Extinction rate of a population with infection, gap filling and death by crowding

Each site of an infinite chain is empty (0) or holds a particle (1). Strings of adjacent sites change as follows:
1 → 0 at rate 1
10 → 11 and 01 → 11 at rate 0.5 each
101 → 111 at rate 2
111 → 101 at rate 1
Bound the gap α above the empty state: the supremum of the rates at which the mean particle number decays exponentially from every finite start.

Bounds are rounded outwards (lower ones down, upper ones up). The percentage width comes from the printed bounds.

Let [w] count the occurrences of a pattern w, with * for any site, and let a prime denote the expected rate of change. Empty sites can be eliminated, as in [10] = [1] − [11]. Then
[1]′ = −[11] + 2[1*1] − 3[111]
[11]′ = [1] − 3[11] + 5[1*1] − 7[111]
[1*1]′ = [11] − 2[1*1] − [111] + [1**1] + 1.5[1*11] + 1.5[11*1] − 6[1111]
[111]′ = [11] + 3[1*1] − 8[111] + 2.5[1*11] + 2.5[11*1] − 7[1111]

Lower bounds. These equations need not close. It is enough to find a combination F, at least a multiple of the particle number, with F′ ≤ −γF in every finite configuration; then α ≥ γ.
- F = [1] has F′ = −[11] + 2[1*1] − 3[111]. On the configurations 1, 11, 101, 111, 1001, 1011, 1101, 1111, −F′/F is 0, 0.50, −1.00, 1.00, 0, −0.33, −0.33, 1.25. In general −F′ + 2F = 3[11] + 2[001] + [111] ≥ 0, which does not show decay.
- F = 5[1] − 2[11] = 3[1] + 2[01] has F′ = −2[1] + [11] − [111]. On the configurations 1, 11, 101, 111, 1001, 1011, 1101, 1111, −F′/F is 0.40, 0.38, 0.40, 0.45, 0.40, 0.38, 0.38, 0.50. In general −F′ − 0.37F = 0.02[1] + 0.13[010] + 0.87[111] ≥ 0, so α ≥ 0.37.
- F = 100[1] − 40[11] − 2[1*1] − [111] = 57[1] + 41[01] + 2[001] + 3[011] has F′ = −40[1] + 17[11] + [1*1] − 10[111] − 2[1**1] − 5.5[1*11] − 5.5[11*1] + 19[1111]. On the configurations 1, 11, 101, 111, 1001, 1011, 1101, 1111, −F′/F is 0.40, 0.39, 0.40, 0.44, 0.41, 0.42, 0.42, 0.44. In general −F′ − 0.39F = 0.3[1] + 0.48[101] + 3.47[111] + 0.7[0010] + 6[0111] + 2[1001] + 6.8[1011] + 7.5[1101] ≥ 0, so α ≥ 0.39.

Upper bounds. Ending the process once its particles span more than 3 sites only speeds the decay. The shapes 1, 11, 101, 111 then have the generator G = [[−2,1,0,0], [2,−3,0,1], [2,0,−6,3], [0,2,2,−5]]. The vector f = (35, 46, 34, 37) has −Gf = (24, 31, 23, 25) ≤ 0.686f, so α ≤ 0.686. Widths 2, 4, 6, 9, 12 with f optimized give 1.00, 0.547, 0.451, 0.4186, 0.41355 (the last in 4 s).

An F with F′ ≥ −γF likewise gives α ≤ γ. Linear programs over the patterns up to each length, verified in integers, give:
length | α ≥ | α ≤ | seconds
1 | fails (≈ −2.0) | 2.00 | 0.2
2 | 0.374 | 0.536 | 0.2
3 | 0.398 | 0.466 | 0.2
4 | 0.4103 | 0.440 | 0.2
5 | 0.4122 | 0.424 | 0.4
6 | 0.4125 | 0.4181 | 0.7
8 | 0.41262 | 0.4141 | 11

So 0.41262 ≤ α ≤ 0.41355, a width of 0.22% of the upper bound. Of the lengths tried, 2 is the first to prove exponential extinction.